Weighted clusters for the spin-1/2 XXZ model on the centred pyrochlore lattice, J = (−1, −0.2), Δ = −1.5

Spins 1/2 sit on the infinite centred pyrochlore lattice (an extra site inside every tetrahedron). Its 3D cell has six sites (A1 to A4, B1, B2), and A2(0,1,0) is A2 shifted by (0,1,0) cells. Each cell's 20 bonds form two symmetry classes:
class 1, J₁ = −1: A1–A2, A1–A2(0,1,0), A1–A3, A1–A3(1,0,0), A1–A4, A1–A4(0,0,−1), A2–A3, A2–A3(1,−1,0), A2–A4, A2–A4(0,−1,−1), A3–A4, A3–A4(−1,0,−1) (making a connected net)
class 2, J₂ = −0.2: A1–B1, A1–B2, A2–B1(0,−1,0), A2–B2, A3–B1(−1,0,0), A3–B2, A4–B1(0,0,1), A4–B2 (spokes, making a connected net)
H = Σ J (SˣᵢSˣⱼ + SʸᵢSʸⱼ + Δ SᶻᵢSᶻⱼ) counts each bond once, with Δ = −1.5 and ħ = 1. Bound the ground-state energy per site, e.

Bounds are rounded outwards (lower ones down, upper ones up). Gaps and percentages come from the printed numbers.

Let t₁, t₂ be the means of ⟨SˣSˣ + SʸSʸ⟩ over each class and z₁, z₂ those of ⟨SᶻSᶻ⟩ over each class. Then e = −2t₁ − (4/15)t₂ + 3z₁ + 0.4 z₂. One bond splits by its total Sᶻ, with levels −0.875, 0.125, 0.375 in class 1; −0.175, 0.025, 0.075 in class 2. Term by term, e ≥ −2 × 0.875 − (4/3) × 0.175 > −1.9834.

Any state bounds e from above. These repeat a unit along the given cell vectors, perhaps with commuting or disjoint gates on top, so that interval arithmetic can evaluate them on the infinite lattice.
optimized unit | repeated by | e ≤
six unentangled spins | (1,0,0) (0,1,0) (0,0,1) | −0.5666
six spins with 20 commuting gates exp(−iθSᶻSᶻ), one a bond, in local axes | (1,0,0) (0,1,0) (0,0,1) | −0.6939
one 16-site and two 1-site clusters | (1,0,0) (1,−1,1) (0,1,2) | −0.6467
one 12-site cluster joined by two 4-site gates | (1,0,0) (1,−1,1) (0,1,1) | −0.6980

For Anderson's cluster bound, spread one cell's total couplings, −12 for t₁, −1.6 for t₂, 18 for z₁ and 2.4 for z₂, over the matching terms in a cluster, to make an operator W. Averaged over its symmetry copies, ⟨W⟩ = 6e in the ground state, so e ≥ λ/6 for its lowest eigenvalue λ. The weights can be tuned, and other terms added with weights that cancel over equivalent places, since neither changes that average. These are six of 49 clusters tried with tuned weights, each the best trade-off of bound and simplicity in its size range, except IV, picked as a weaker contrast:
I, B1 with its four neighbours: B1, A1, A2(0,1,0), A3(1,0,0), A4(0,0,−1)
II, a tetrahedron with three of its 13 neighbours: A1, A2, A4, B2, A3, A1(0,−1,0), A4(0,−1,−1)
III, A1 with its eight neighbours: A1, B1, B2, A2, A3, A4, A2(0,1,0), A3(1,0,0), A4(0,0,−1)
IV, B1 with its four neighbours and four further sites: B1, A1, A2(0,1,0), A3(1,0,0), A4(0,0,−1), B2, B2(1,0,0), B2(0,1,0), B2(0,0,−1)
V, a class-2 bond with its seven neighbours and three further sites: A1, B1, A2(0,1,0), B2, A3(1,0,0), A4(0,0,−1), A2, A3, A4, A1(0,1,0), A3(0,1,0), A4(0,1,0)
VI, a class-2 bond with its seven neighbours and five further sites: A1, B1, A2(0,1,0), B2, A3(1,0,0), A4(0,0,−1), A2, A3, A4, B2(0,1,0), A1(0,1,0), A3(0,1,0), A4(0,1,0), A1(0,−1,0)

The table has certified lower bounds on e, with the number of free weights in brackets. The gap is from a row's best bound to the best trial state's energy, relative to that energy's magnitude, 0.6980.
cluster | sites | bonds by class | equal weights | tuned weights | added pair terms | added four-site terms | gap | seconds
I | 5 | 6+4 | −0.9341 | none free | none free | none free | 34% | <0.1
II | 7 | 9+4 | −0.8853 | −0.7966 (14) | −0.7966 (16) | −0.7942 (99) | 14% | 0.4
III | 9 | 12+8 | −0.8384 | −0.7497 (4) | none free | −0.7496 (12) | 7.4% | 0.7
IV | 9 | 6+8 | −0.9303 | −0.9280 (2) | none free | none free | 33% | 0.4
V | 12 | 18+8 | −0.8284 | −0.7381 (32) | −0.7296 (60) | not run | 4.5% | 34
VI | 14 | 19+12 | −0.8189 | −0.7327 (40) | −0.7247 (90)* | not run | 3.8% | 83
A * marks a search that stopped early. On VI, tuned weights close 71% of the gap from −0.8189 and added pair terms 6.6%. The 7 sites of II beat the 9 of IV by 0.1338.

Number the sites of III from 1 to 9. Each row's terms share its weight evenly.
for | terms | equal weight | mean in a ground state of that W | tuned weight
t₁ | 1–4, 1–5, 1–6, 1–7, 1–8, 1–9 | −6 | 0.260 | −16.18
t₁ | 4–5, 4–6, 5–6, 7–8, 7–9, 8–9 | −6 | 0.327 | 4.18
t₂ | 1–2, 1–3 | −0.4 | 0.192 | −5.29
t₂ | 2–7, 2–8, 2–9, 3–4, 3–5, 3–6 | −1.2 | 0.235 | 3.69
z₁ | 1–4, 1–5, 1–6, 1–7, 1–8, 1–9 | 9 | −0.045 | 12.6
z₁ | 4–5, 4–6, 5–6, 7–8, 7–9, 8–9 | 9 | −0.076 | 5.4
z₂ | 1–2, 1–3 | 0.6 | 0.011 | 0.31
z₂ | 2–7, 2–8, 2–9, 3–4, 3–5, 3–6 | 1.8 | −0.034 | 2.09
Equal weights let t₁ be 0.260 on 1–4 but 0.327 on the equivalent 4–5. Tuning gives these two terms the weights −2.7 and 0.70, and both means become 0.281 in a mixture of the tuned W's lowest states. For total Sᶻ = 1/2, 3/2, 5/2, 7/2, 9/2, W's lowest levels are −4.4987, −4.3148, −3.9153, −3.2656, 5.1000. With these rounded weights, interval Cholesky factorization proves W ≥ −4.4988, so e ≥ −0.7498. The table's −0.7497 comes from a separate certificate, with the weights tuned to seven decimals.

The best lower bound is the table's entry for VI with added pair terms, whose certificate isn't printed. So −0.7247 ≤ e ≤ −0.6980, which is 0.1314 to 0.1581 below the unentangled state's −0.5666.
uncertified mean | optimum of cluster VI | best trial state | difference × coefficient in e
t₁ | 0.2650 | 0.2574 | 0.0152
t₂ | 0.2425 | 0.2324 | 0.0027
z₁ | −0.0414 | −0.0393 | 0.0063
z₂ | −0.0126 | −0.0087 | 0.0016
The last column adds up to 0.0258, which differs from cluster VI's gap of 0.0267 as its optimum's means are only approximate.

Retuning cluster V, without added terms, at other values of Δ gives these bounds, beside its uncertified means:
Δ | e ≥ | t₁ | t₂ | z₁ | z₂
−3 | −0.8801 | 0.25 | 0.23 | −0.05 | −0.01
−2.5 | −0.8299 | 0.26 | 0.24 | −0.05 | −0.02
−2 | −0.7825 | 0.27 | 0.25 | −0.04 | −0.02
−1 | −0.6969 | 0.27 | 0.26 | −0.04 | −0.02
−0.5 | −0.6591 | 0.28 | 0.26 | −0.03 | −0.02
0.5 | −0.5941 | 0.28 | 0.27 | −0.03 | −0.02
Used as a trial state at another Δ, the original ground state has energy e + (−2z₁ − (4/15)z₂)(Δ + 1.5), which can't be below that row's bound. Since e ≤ −0.6980, Δ = 0.5 gives 2z₁ + (4/15)z₂ ≤ (−0.5941 + 0.6980)/(−2) ≤ −0.051 and Δ = −3 gives 2z₁ + (4/15)z₂ ≥ (−0.8801 + 0.6980)/1.5 ≥ −0.122.